Contact wells on a line

(a) A particle on the line has H = −d²/dx² − Σgᵢδ(x − xᵢ) (ħ²/2m = 1), with g = (3/2, 1/2) at the points 0, 1. Enclose the lowest energy E₀.
(b) As in (a), with g = (3/2, 3/2).
(c) As in (a), with g = (3/2, 2).

Bounds are rounded outwards (lower ones down, upper ones up). Gaps and percentages come from the rounded numbers as printed.

(a) At fixed values v on the wells, the least ∫(ψ′² + κ²ψ²) is κv·Mv. A stretch of length L adds coth κL to M's diagonal at both ends and −1/sinh κL between them, and a half-line adds 1. So E₀ ≥ −κ² exactly when κM − diag g ≥ 0, and as no off-diagonal entry is positive it is enough that κ(Mv)ᵢ ≥ gᵢvᵢ for one positive v. Rational e^κ makes M rational.

κ = ln 3 gives (coth, 1/sinh) = (5/4, 3/4) for L = 1. With v = (1, 1),
  (3/2) ln 3 ≥ 3/2, as (Mv)₁ = 9/4 − 3/4 = 3/2
  (3/2) ln 3 ≥ 1/2, as (Mv)₂ = −3/4 + 9/4 = 3/2
so E₀ ≥ −ln²3 > −1.207.

κ = ln(7/3) gives (coth, 1/sinh) = (29/20, 21/20) for L = 1. With v = (5, 3),
  (91/10) ln(7/3) ≥ 15/2, as (Mv)₁ = 49/4 − 63/20 = 91/10
  (21/10) ln(7/3) ≥ 3/2, as (Mv)₂ = −21/4 + 147/20 = 21/10
so E₀ ≥ −ln²(7/3) > −0.718.

κ = ln(9/4) gives (coth, 1/sinh) = (97/65, 72/65) for L = 1. Then v = (3, 2) has Mv = (342/65, 108/65), and κv·Mv = (1026/65 + 216/65) ln(9/4) < 27/2 + 2 = Σgv². So E₀ ≤ −ln²(9/4) < −0.657.

So −0.718 ≤ E₀ ≤ −0.657, a gap of 9.2% of |E₀|. Numerically (uncertified) E₀ ≈ −0.6643. On the same scale the lower bounds −1.207 and −0.718 miss it by 82% and 8.1%, and the upper by 1.1%.

(b) κ = ln 3 gives (coth, 1/sinh) = (5/4, 3/4) for L = 1. With v = (1, 1),
  (3/2) ln 3 ≥ 3/2, as (Mv)₁ = 9/4 − 3/4 = 3/2
  (3/2) ln 3 ≥ 3/2, as (Mv)₂ = −3/4 + 9/4 = 3/2
so E₀ ≥ −ln²3 > −1.207.

κ = ln(11/4) gives (coth, 1/sinh) = (137/105, 88/105) for L = 1. Then v = (1, 1) has Mv = (22/15, 22/15), and κv·Mv = (22/15 + 22/15) ln(11/4) < 3/2 + 3/2 = Σgv². So E₀ ≤ −ln²(11/4) < −1.023.

So −1.207 ≤ E₀ ≤ −1.023, a gap of 18% of |E₀|. Numerically (uncertified) E₀ ≈ −1.0411. On the same scale the lower bound misses it by 16%, and the upper by 1.7%.

(c) κ = ln 4 gives (coth, 1/sinh) = (17/15, 8/15) for L = 1. With v = (1, 1),
  (8/5) ln 4 ≥ 3/2, as (Mv)₁ = 32/15 − 8/15 = 8/5
  (8/5) ln 4 ≥ 2, as (Mv)₂ = −8/15 + 32/15 = 8/5
so E₀ ≥ −ln²4 > −1.922.

κ = ln(10/3) gives (coth, 1/sinh) = (109/91, 60/91) for L = 1. With v = (3, 4),
  (360/91) ln(10/3) ≥ 9/2, as (Mv)₁ = 600/91 − 240/91 = 360/91
  (620/91) ln(10/3) ≥ 8, as (Mv)₂ = −180/91 + 800/91 = 620/91
so E₀ ≥ −ln²(10/3) > −1.450.

κ = ln 3 gives (coth, 1/sinh) = (5/4, 3/4) for L = 1. Then v = (1, 1) has Mv = (3/2, 3/2), and κv·Mv = (3/2 + 3/2) ln 3 < 3/2 + 2 = Σgv². So E₀ ≤ −ln²3 < −1.206.

So −1.450 ≤ E₀ ≤ −1.206, a gap of 18% of |E₀|. Numerically (uncertified) E₀ ≈ −1.3716. On the same scale the lower bounds −1.922 and −1.450 miss it by 40% and 5.7%, and the upper by 12%.